Forces and potentials from energy bounds for ¹A₁g, ³Eu and ¹Eu in LiH₄⁵⁺ (centred square, R = 1.5 bohr)

Two electrons move in the continuum around fixed nuclei: H(1), H(2), H(3) and H(4) go round a square, at a distance R from Li at its centre, where R = 1.5. In atomic units Ĥ = h₁ + h₂ + 1/r₁₂, with h = −∇²/2 − 3/r_Li − 1/r_H(1) − 1/r_H(2) − 1/r_H(3) − 1/r_H(4). Energies omit the nuclear repulsion, 4·3/1.5 + 4·1/2.1213 + 2·1/3 ≈ 10.552. The point group is D4h, with Li at (0, 0, 0) and H(1) at (1.50, 0, 0) and the others placed by symmetry. In each of the sectors ¹A₁g (totally symmetric), ³Eu (transforming like x) and ¹Eu, the levels are E₀ ≤ E₁ ≤ …, with each multiplet counted once. What does an enclosure of E₀ prove about the exact state?

Bounds are rounded outwards (lower ones and ρ down, upper ones up), and the factor 2λ + 2c − s is rounded up. Relative widths come from the printed numbers.

Certified lower bounds on the levels of h include −7.171 (1a₁g), −3.784 (1eu), −3.527 (2a₁g), −2.201 (3a₁g), −2.040 (2eu) and −1.694 (3eu). Their sums bound the levels of Ĥ, as the repulsion is positive. Bazley's projection, 1/r₁₂ ≥ (Q r₁₂ Q)⁻¹ with Q spanned by the pairs of 43 orbitals, restores part of it:

sector | some low configurations without repulsion | Bazley's E₀ ≥ | Bazley's E₁ ≥
¹A₁g | (1a₁g)² −14.342, 1a₁g 2a₁g −10.698, 1a₁g 3a₁g −9.372 | −12.748 | −9.885
³Eu | 1a₁g 1eu −10.955, 1a₁g 2eu −9.211, 1a₁g 3eu −8.865 | −10.214 | −8.719
¹Eu | 1a₁g 1eu −10.955, 1a₁g 2eu −9.211, 1a₁g 3eu −8.865 | −10.128 | −8.680

A normalized ψ of K correlated Gaussians has λ = ⟨Ĥ⟩ and r = (Ĥ − λ)ψ. Even with half its kinetic energy, h is certified to stay above −13. So with T the electrons' kinetic energy and any s > 0, Ĥ + c ≥ (T + s)/2 for c = 26 + s/2. Given ρ ≤ E₁ and μ ≥ ⟨r|(Ĥ + c)⁻¹|r⟩, the weighted Temple inequality bounds λ − E₀ by ε = μ(ρ + c)/(ρ − λ). Where Bazley's bound on E₀ is closer, ε is the distance to that. The part χ of ψ orthogonal to the exact state lies above ρ and has ⟨χ|Ĥ − E₀|χ⟩ ≤ ε, so ‖χ‖² ≤ b = ε/(ρ − λ) and ⟨χ|T|χ⟩ ≤ τ = 2ε + (2λ + 2c − s)b. By hydrogen's inequality ⟨χ|1/r|χ⟩ ≤ ‖χ‖‖∇χ‖, its 1/r₁₂ is at most √(bτ), and its Σ1/r over both electrons twice that. For an operator A ≥ 0, √⟨A⟩ obeys the triangle inequality, so the exact mean lies between the two values (√⟨ψ|A|ψ⟩ ± √⟨χ|A|χ⟩)², once the larger is divided by 1 − b. Each step is rounded outwards, with μ covering the rounding of λ, and each ± has one more unit in its last digit for the rounding of the root before it. Each Σ1/r is averaged over equivalent centres.

¹A₁g has ρ = −9.885, s = 5 and c = 28.5. Some smaller bases give:

K | λ | μ | ε | b | τ | √(T in ψ) ± √τ | exact T
16 | −12.6172 | 0.00349 | 0.0238 | 0.00872 | 0.282 | 2.702 ± 0.533 | [4.7, 10.6]
32 | −12.61856 | 0.000285 | 0.00195 | 0.000714 | 0.0231 | 2.702 ± 0.153 | [6.4, 8.2]
64 | −12.618663 | 1.83×10⁻⁵ | 0.000125 | 4.58×10⁻⁵ | 0.00148 | 2.7021 ± 0.0386 | [7.09, 7.52]

At K = 128 (100 s), λ = −12.61866989 and μ = 1.38×10⁻⁶. Rounding up, ε = 0.00000940, b = 0.00000940/2.73366989 = 3.44×10⁻⁶, τ = 2·0.00000940 + 26.77·3.44×10⁻⁶ = 0.000111 and √(bτ) = 1.96×10⁻⁵.

A | mean in ψ | its root ± √(bound in χ) | exact mean | relative width
T | 7.30129 | 2.7021 ± 0.0107 | [7.24, 7.36] | 1.6%
1/r₁₂ | 1.569304 | 1.25272 ± 0.00444 | [1.558, 1.581] | 1.5%
Σ1/r_Li | 5.376771 | 2.31879 ± 0.00628 | [5.347, 5.406] | 1.1%
Σ1/r_H(1) | 1.339737 | 1.15747 ± 0.00628 | [1.325, 1.355] | 2.2%

³Eu has ρ = −8.719, s = 5 and c = 28.5. Some smaller bases give:

K | λ | μ | ε | b | τ | √(T in ψ) ± √τ | exact T
16 | −10.1979 | 0.00666 | 0.0161 | 0.0109 | 0.377 | 2.413 ± 0.616 | [3.2, 9.3]
32 | −10.2007 | 0.00101 | 0.0133 | 0.00898 | 0.311 | 2.413 ± 0.559 | [3.4, 9.0]
64 | −10.20117 | 0.000132 | 0.00177 | 0.00120 | 0.0415 | 2.413 ± 0.205 | [4.8, 6.9]

At K = 128 (49 s), λ = −10.201215 and μ = 1.51×10⁻⁵. Rounding up, ε = 0.000202, b = 0.000202/1.482215 = 0.000137, τ = 2·0.000202 + 31.60·0.000137 = 0.00474 and √(bτ) = 0.000806.

A | mean in ψ | its root ± √(bound in χ) | exact mean | relative width
T | 5.82231 | 2.4129 ± 0.0690 | [5.49, 6.17] | 12%
1/r₁₂ | 0.71782 | 0.8472 ± 0.0285 | [0.670, 0.767] | 14%
Σ1/r_Li | 3.75231 | 1.9371 ± 0.0403 | [3.59, 3.92] | 8.8%
Σ1/r_H(1) | 1.37110 | 1.1709 ± 0.0403 | [1.27, 1.47] | 15%

¹Eu has ρ = −8.68, s = 5 and c = 28.5. Some smaller bases give:

K | λ | μ | ε | b | τ | √(T in ψ) ± √τ | exact T
16 | −10.0957 | 0.00709 | 0.0323 | 0.0229 | 0.794 | 2.430 ± 0.893 | [2.3, 11.4]
32 | −10.0985 | 0.00123 | 0.0172 | 0.0122 | 0.423 | 2.430 ± 0.652 | [3.1, 9.7]
64 | −10.09902 | 0.000167 | 0.00234 | 0.00165 | 0.0572 | 2.430 ± 0.241 | [4.7, 7.2]

At K = 128 (50 s), λ = −10.099085 and μ = 1.88×10⁻⁵. Rounding up, ε = 0.000263, b = 0.000263/1.419085 = 0.000186, τ = 2·0.000263 + 31.81·0.000186 = 0.00645 and √(bτ) = 0.00110.

A | mean in ψ | its root ± √(bound in χ) | exact mean | relative width
T | 5.90684 | 2.4304 ± 0.0805 | [5.52, 6.31] | 13%
1/r₁₂ | 0.77956 | 0.8829 ± 0.0333 | [0.72, 0.84] | 15%
Σ1/r_Li | 3.77495 | 1.9429 ± 0.0471 | [3.59, 3.97] | 10%
Σ1/r_H(1) | 1.36516 | 1.1684 ± 0.0471 | [1.25, 1.48] | 17%

The total energy E is E₀ ∈ [λ − ε, λ] plus the centres' own [10.5522, 10.5523]. The virial theorem gives the force on a uniform stretch, −R dE/dR = E + ⟨T⟩:

state | E | E + ⟨T⟩ | dE/dR | the frame tends to
¹A₁g | [−2.0665, −2.0663] | [5.1735, 5.2937] | [−3.530, −3.449] | expand
³Eu | [0.3507, 0.3511] | [5.8407, 6.5211] | [−4.35, −3.89] | expand
¹Eu | [0.4528, 0.4533] | [5.9728, 6.7633] | [−4.51, −3.98] | expand

The exact means are ordered (with overlapping ones in braces) as follows.
T: {³Eu, ¹Eu} < ¹A₁g
1/r₁₂: {³Eu, ¹Eu} < ¹A₁g
Σ1/r_Li: {³Eu, ¹Eu} < ¹A₁g
Σ1/r_H(1): {¹Eu, ³Eu, ¹A₁g}